Which of P, Q, G, T1 and T2 are needed: the valence electrons of ClF²⁺ at 2.15 Å

ClF²⁺, with its nuclei 2.15 Å apart along z. We keep 12 electrons in 8 localized RHF/cc-pVDZ orbitals, and freeze the other 12. Filled in the mean field: 1 = s(F), 2 = σ(Cl–F), 3 = s(Cl), 4 = px(F), 5 = py(F), 6 = px(Cl). Empty: 7 = py(Cl), 8 = σ*(Cl–F).

H = Σ h_pq E_pq + ½ Σ (pq|rs)(E_pq E_rs − δ_qr E_ps), where E_pq = a_p†a_q + b_p†b_q, and a and b annihilate up and down electrons. Our bounds are for this finite model, defined by these rounded integrals, with h_pq = h_qp, (pq|rs) = (qp|rs) = (rs|pq) and all others zero. Repulsion integrals under 5 were replaced by their mean field. All energies are in millihartree.
h11 = −8216, h22 = −5940, h33 = −5658, h44 = −7463, h55 = −7450, h66 = −5132, h77 = −4995, h88 = −6944, h12 = −194, h13 = 13, h18 = 207, h23 = −359, h28 = 835, h38 = −249, h46 = 7, h57 = 151
(11|11) = 936, (11|22) = 408, (11|33) = 226, (11|44) = 920, (11|55) = 917, (11|66) = 236, (11|77) = 235, (11|88) = 774, (22|22) = 527, (22|33) = 478, (22|44) = 397, (22|55) = 397, (22|66) = 459, (22|77) = 438, (22|88) = 444, (33|33) = 627, (33|44) = 224, (33|55) = 225, (33|66) = 571, (33|77) = 540, (33|88) = 303, (44|44) = 977, (44|55) = 876, (44|66) = 235, (44|77) = 233, (44|88) = 742, (55|55) = 969, (55|66) = 235, (55|77) = 236, (55|88) = 739, (66|66) = 585, (66|77) = 494, (66|88) = 302, (77|77) = 530, (77|88) = 295, (88|88) = 713
(12|12) = 35, (14|14) = 186, (15|15) = 186, (18|18) = 146, (23|23) = 79, (24|24) = 10, (25|25) = 10, (26|26) = 28, (27|27) = 25, (28|28) = 148, (36|36) = 124, (37|37) = 112, (38|38) = 27, (45|45) = 49, (48|48) = 39, (58|58) = 39, (67|67) = 31, (68|68) = 9, (78|78) = 8
(11|12) = 7, (11|18) = 9, (11|23) = 32, (11|28) = −244, (11|38) = 37, (11|46) = −5, (11|57) = −43, (22|12) = 18, (22|18) = −46, (22|23) = 52, (22|28) = 41, (22|38) = 29, (33|18) = −33, (33|23) = −30, (33|28) = 130, (33|38) = −19, (33|57) = 15, (44|12) = 12, (44|13) = −5, (44|23) = 31, (44|28) = −230, (44|38) = 35, (44|46) = −6, (44|57) = −40, (55|12) = 12, (55|13) = −5, (55|23) = 32, (55|28) = −228, (55|38) = 35, (55|46) = −5, (55|57) = −46, (66|18) = −33, (66|23) = 10, (66|28) = 111, (66|38) = 5, (66|57) = 13, (77|18) = −31, (77|23) = 7, (77|28) = 101, (77|57) = 14, (88|12) = 11, (88|18) = −8, (88|23) = 30, (88|28) = −177, (88|38) = 32, (88|57) = −28
(12|18) = −69, (12|23) = 6, (12|28) = −6, (13|18) = 5, (13|23) = −5, (14|24) = 5, (14|26) = 5, (14|36) = 6, (15|17) = −12, (15|25) = 5, (15|27) = 5, (15|37) = 6, (18|23) = −8, (18|28) = −10, (23|38) = 45, (24|48) = −19, (25|58) = −19, (26|36) = 15, (26|68) = 15, (27|37) = 12, (27|78) = 14, (28|38) = −9, (28|57) = 20, (35|37) = 5, (36|68) = 9, (37|78) = 7

We want the energy E of the lowest singlet to within 10. In which order should the standard conditions be added, and which make others redundant? The variational 2-RDM (two-electron reduced density matrix) lower bound, or bootstrap, is a semidefinite program. Its unknowns are the one- and two-body moments (expectation values), and it minimizes ⟨H⟩ under conditions that the true state meets. The moments that it finds, the minimizer, need not be those of any state. They can be taken real, and averaged over spin rotations and the changes of orbitals' signs that leave H unchanged. They obey the sum rules ⟨N⟩ = 12, ⟨E_pq N⟩ = 12⟨E_pq⟩ and ⟨S²⟩ = 0, with ⟨b_p†a_q S₊⟩ = 0 since S₊ = Σ a_p†b_p annihilates a singlet. The usual conditions are ⟨O†O⟩ ≥ 0 for every O that removes two electrons (the P condition), adds two (Q) or moves one (G), and each splits into a singlet and a triplet block by the spin of O. We start with P alone. We leave aside doublet T2, which is by far the largest block. At each step we try several further conditions, and keep the cheapest that meets the target, or else the cheapest that gains at least three quarters as much as the best.

For orbital 1, say, α1 = a1†a1, β1 = b1†b1, α1′ = 1 − α1, n1 = E11, m1 = 2 − n1, S1 is its spin, and z1 and s1 project on zero and single occupation. A configuration lists the number of electrons in each orbital. The upper bound comes from a truncated configuration-interaction (CI) trial state, here CI in the configurations 21221211, 22221210, 22222200, 22121211, 21222201, 12221211, 22221012 and 20222202, at −49448.901. Its main configurations, with their weights rounded down, are 21221211 51.9%, 22221210 37.8%, 22121211 4.1%, 22222200 4.0%, 21222201 1.1%, 22221012 0.44%. We build several such states with the help of full CI, which is affordable here, and pick one with a small error. Full CI also guides the search, by showing how much is left to gain. Numbers are computed in floating point unless they are called proved. Proved bounds are rounded outwards. Unproved energies and gains can be off by 1 in their last digit, as we round them so that they add up. Working uses the printed numbers, an expectation value given without working uses the unrounded moments, and a 0 may be a small number rounded.

Step 1. P alone gives −68493.602, which leaves a gap of 19044.701. We show a few of the moments, rounded, in units of 10⁻³. We mostly pick ones that differ a lot from the trial state's, or that a test below depends on.
moment | meaning | trial state | minimizer
m1 | holes in s(F) | 3 | −3938
z1 | s(F) empty | 0 | −4938
z3 | s(Cl) empty | 0 | −4951
m1m3 | holes in s(F) times holes in s(Cl) | 0 | 45401
S1·S3 | spin correlation of s(F) and s(Cl) | 0 | −4441
E81 | an electron from s(F) to σ*(Cl–F) | 49 | 379
E83 | an electron from s(Cl) to σ*(Cl–F) | 167 | −238
Against the trial state, the minimizer changes the terms of H that move no electrons by −19177.94. Among the others, it saves most on moving an electron from s(F) to σ*(Cl–F) (−115.04), then an electron from s(Cl) to σ*(Cl–F) (−55.58), then two electrons from s(F) and s(Cl) to σ(Cl–F) and σ*(Cl–F) (−43.40).

To find the numbered tests, we scan thousands of simple inequalities at the minimizer, and pick a few that it breaks, favouring short ones with a large estimated gain.

(1) This tests a diagonal element of G on s(F), with u = α1′.
⟨u†u⟩ = ⟨α1′⟩ = ⟨½ m1⟩ = ½(−3938) = −1969, which is impossible. The trial state gives 1.7.

(2) This tests a diagonal element of Q on s(F), with u = a1†b1†.
⟨u†u⟩ = ⟨α1′β1′⟩ = ⟨z1⟩ = −4938, which is impossible. The trial state gives 0.

Erdahl's T1 condition is ⟨O†O + OO†⟩ ≥ 0 for any sum O of products of three annihilators. The three-body terms cancel. T2 is like T1, but for products of a creator followed by two annihilators. Doublet or quartet limits O to that spin.
A condition's cost is its number of Lagrange multipliers: one for an equation or inequality, and r(r + 1)/2 for each spin block with r rows, which makes 6304 for P, Q and G. Its least eigenvalue is that of its matrix at the current minimizer, in the moments' units, with a row for each distinct product of operators. Its gain is the rise in the bound when we add it and solve again.
condition | cost | least eigenvalue | gain
singlet Q | 666 | −4963 | 11340.309
triplet Q | 406 | −1989 | 12347.620
singlet G | 2080 | −29817 | 18752.661
triplet G | 2080 | −14908 | 14127.927
doublet T1 | 14196 | −4970 | 13266.762
quartet T1 | 1596 | −1995 | 8079.048
quartet T2 | 25200 | −14908 | 18258.780
We keep singlet G, and the gap falls to 292.040.

Step 2.
moment | meaning | trial state | minimizer
m6 | holes in px(Cl) | 9 | 670
z4 | px(F) empty | 0 | −122
m3m4 | holes in s(Cl) times holes in px(F) | 0 | 42
S4·S6 | spin correlation of px(F) and px(Cl) | 0 | −798
E82² | a pair from σ(Cl–F) to σ*(Cl–F) | −14 | −548

(3) This tests a diagonal element of T2 on s(Cl) and px(F), with u = b3†a4b4, writing (u,v) for ⟨u†v + vu†⟩.
(u,u) = ⟨β3′α4β4 + β3α4′β4′⟩ = ⟨½ m3 + z4 − ½ m3m4⟩ = ½(77) + (−122) − ½(42) = −104.5, which is impossible. The trial state gives 20.6.

(4) This tests a diagonal element of Q on px(F), with u = a4†b4†.
⟨u†u⟩ = ⟨α4′β4′⟩ = ⟨z4⟩ = −122, which is impossible. The trial state gives 0.

condition | cost | least eigenvalue | gain
singlet Q | 666 | −413 | 242.233
triplet Q | 406 | −215 | 35.732
triplet G | 2080 | −491 | 45.704
doublet T1 | 14196 | −343 | 28.727
quartet T1 | 1596 | −44 | 0.317
quartet T2 | 25200 | −525 | 107.958
The last addition has cut the gain of triplet Q from 12347.620 to 35.732. We keep singlet Q, and the gap falls to 49.807.

Step 3.
moment | meaning | trial state | minimizer
m2 | holes in σ(Cl–F) | 533 | 477
m6 | holes in px(Cl) | 9 | 302
m2n8 | holes in σ(Cl–F) times electrons in σ*(Cl–F) | 536 | 674
S4·S6 | spin correlation of px(F) and px(Cl) | 0 | −207
E82² | a pair from σ(Cl–F) to σ*(Cl–F) | −14 | −140

(5) This tests the spins and occupations of σ(Cl–F) and σ*(Cl–F) with the Q operators u = a2†b8† and v = b2†a8†.
⟨u†u⟩ = ⟨α2′β8′⟩ = ⟨½ m2 − ¼ m2n8 − ⅓ S2·S8⟩ = ½(477) − ¼(674) − ⅓(−378) = 196
⟨v†v⟩ = ⟨β2′α8′⟩ = ⟨½ m2 − ¼ m2n8 − ⅓ S2·S8⟩ = ½(477) − ¼(674) − ⅓(−378) = 196
⟨u†v⟩ = ⟨−a2†b8†b2a8⟩ = ⟨⅔ S2·S8⟩ = ⅔(−378) = −252
For O = u + v, ⟨O†O⟩ = 196 + 196 + 2(−252) = −112, which is impossible. The trial state gives 38.

(6) The spin of σ*(Cl–F) can couple to σ(Cl–F) only while that holds one electron, and S2·S8 is −¾ in a singlet and ¼ in a triplet. So S2·S8 ≥ −¾ s2.
⟨¾ s2 + S2·S8⟩ = ¾(446) + (−378) = −43.5, which is impossible. The trial state gives 56.

condition | cost | least eigenvalue | gain
triplet Q | 406 | −91 | 7.048
triplet G | 2080 | −75 | 2.736
doublet T1 | 14196 | −91 | 3.407
quartet T1 | 1596 | −17 | 0.161
quartet T2 | 25200 | −128 | 14.647
We keep quartet T2, and the gap falls to 35.160.

In one more step we solve with 4 conditions, but the one that we would keep narrows the gap by under 1%. We stop without it.

The bound falls short of the target.

T2′ extends T2 by letting each of its two squares add its own single annihilators, on any of the same orbitals, to O.
We are left with singlet P, triplet P, singlet G, singlet Q and quartet T2, which cost 29018 and leave 35.160. For comparison, P, Q and G leave 39.508, and all nine blocks leave 34.984. Adding all of T2′ to those, at a cost of 164856, would leave 26.557.

For the conditions that we kept, the Lagrange multipliers write H as a constant plus terms with nonnegative expectation values (a sum-of-squares certificate, too long to print). Rounding them and the trial state, checking in exact arithmetic and rounding the result outwards proves −49484.062 ≤ E ≤ −49448.901.
Evaluating the certificate in the trial state shows where the remaining gap is, rounded so as to add up: 23.483 in singlet G, 6.955 in singlet Q and 4.722 in quartet T2. The other conditions have under 0.001 each. Full CI gives −49455.157, so 6.256 of the gap is the trial state's own error.